The order of the low levels of two electrons on charges 1, 1, 1 and 1/2 (line, R = 2 bohr)

Two electrons move in the continuum around fixed point charges: X(1), X(2), X(3) and X(4) lie on a line in that order, with spacing R, where R = 2. In atomic units Ĥ = h₁ + h₂ + 1/r₁₂, with h = −∇²/2 − 1/r_X(1) − 1/r_X(2) − 1/r_X(3) − (1/2)/r_X(4). Energies omit the Coulomb energy among the centres, (1/2)/2 + 2·1/2 + (1/2)/4 + 1/4 + (1/2)/6 ≈ 1.708. The point group is C∞v, of whose rotations about the z axis only multiples of 45° are used to sort the states. Levels are numbered 1¹Σ⁺, 2¹Σ⁺, … in each sector. How much of their order can be proved?

Bounds are rounded outwards (lower ones down, upper ones up). Gaps come from the printed numbers.

The states of h below −0.307 are counted by the eigenvalues above 1 of its Birman–Schwinger kernel. Expanding that in 1540 Sturmians, with a bound on the rest, shows that eigenvalue number 28 is at most 0.982, so there are only 27: 9×σ + 5×π + 3×δ + φ. Gaussian orbitals |i⟩ approximate those, and 2×π + 3×σ more allow for correlation. Bounds on their residuals prove h ≥ Σ eᵢ|i⟩⟨i| − 0.307(1 − P), where P projects on all 34. These are the main ones used below, with their radius about the centre of charge, their mean inverse distance from each kind of centre (which shows where they sit) and their e:

orbital | √⟨r²⟩ | ⟨1/r_X(1)⟩ | ⟨1/r_X(2)⟩ | ⟨1/r_X(3)⟩ | ⟨1/r_X(4)⟩ | e
1σ | 1.64 | 0.50 | 0.97 | 0.67 | 0.30 | −1.6646
2σ | 2.36 | 0.64 | 0.53 | 0.76 | 0.37 | −1.3446
3σ | 2.86 | 0.68 | 0.63 | 0.47 | 0.38 | −1.0091
1π | 2.75 | 0.34 | 0.46 | 0.40 | 0.26 | −0.8616
4σ | 4.0 | 0.27 | 0.32 | 0.51 | 0.47 | −0.6948
5σ | 3.9 | 0.29 | 0.39 | 0.30 | 0.32 | −0.6702

Without repulsion a configuration has its bare energy, the sum of its e. A state with an electron outside P is only known to lie above −1.6646 − 0.307 = −1.9716, a ceiling on every bound from these orbitals. Bazley's projection restores part of the repulsion: by Cauchy–Schwarz, 1/r₁₂ is at least the operator that is (Q r₁₂ Q)⁻¹ on a set Q of configurations and 0 elsewhere, so that replacement lowers every level. Here Q holds all 1156 products, and the true Ĥ in the same space gives upper bounds (22 s). Each gap is relative to the level's distance below the one-electron ion at −1.664.

level | leading configuration (uncertified) | its bare energy | lower | upper | gap
1¹Σ⁺ | (1σ)² 86% | −1.6646 − 1.6646 = −3.3292 | −2.810 | −2.792 | 1.6%
1³Σ⁺ | 1σ 2σ 97% | −1.6646 − 1.3446 = −3.0092 | −2.673 | −2.667 | 0.60%
2¹Σ⁺ | 1σ 2σ 87% | −1.6646 − 1.3446 = −3.0092 | −2.490 | −2.462 | 3.5%
2³Σ⁺ | 1σ 3σ 94% | −1.6646 − 1.0091 = −2.6737 | −2.332 | −2.320 | 1.8%
3¹Σ⁺ | (2σ)² 50% | −1.3446 − 1.3446 = −2.6892 | −2.327 | −2.302 | 3.9%
1³Π | 1σ 1π 93% | −1.6646 − 0.8616 = −2.5262 | −2.191 | −2.183 | 1.5%
4¹Σ⁺ | 1σ 3σ 35% | −1.6646 − 1.0091 = −2.6737 | −2.178 | −2.149 | 6.0%
1¹Π | 1σ 1π 84% | −1.6646 − 0.8616 = −2.5262 | −2.151 | −2.137 | 3.0%
3³Σ⁺ | 1σ 4σ 80% | −1.6646 − 0.6948 = −2.3594 | −2.093 | −2.083 | 2.4%
4³Σ⁺ | 1σ 5σ 86% | −1.6646 − 0.6702 = −2.3348 | −2.069 | −2.062 | 1.8%

The same calculation puts every other level at −2.056 or above, so exactly 4·1 + 1·2 + 4·3 + 1·6 = 24 states lie lower, counting each level's spin and spatial degeneracy. The proved order is 1¹Σ⁺ < 1³Σ⁺ < 2¹Σ⁺ < {2³Σ⁺, 3¹Σ⁺} < 1³Π < {4¹Σ⁺, 1¹Π} < 3³Σ⁺ < 4³Σ⁺, with overlapping enclosures in braces.

Separate Temple–Lehmann bounds with correlated Gaussians narrow 1¹Σ⁺ to [−2.7958469, −2.7957890], 1³Σ⁺ to [−2.6679845, −2.6679405] and 1³Π to [−2.185526, −2.185103].

Where one configuration makes up at least half of both a triplet and a singlet of the same symmetry, the best of these enclosures test Hund's rule. The means are those of the pure configuration in each spin:

configuration | levels | ⟨r₁₂⟩ | ⟨1/r₁₂⟩ | singlet − triplet | lower level
1σ 2σ | 1³Σ⁺, 2¹Σ⁺ | 3.17, 2.06 | 0.364, 0.643 | [0.1779405, 0.2059845] | triplet
1σ 1π | 1³Π, 1¹Π | 3.14, 2.78 | 0.372, 0.465 | [0.034103, 0.048526] | triplet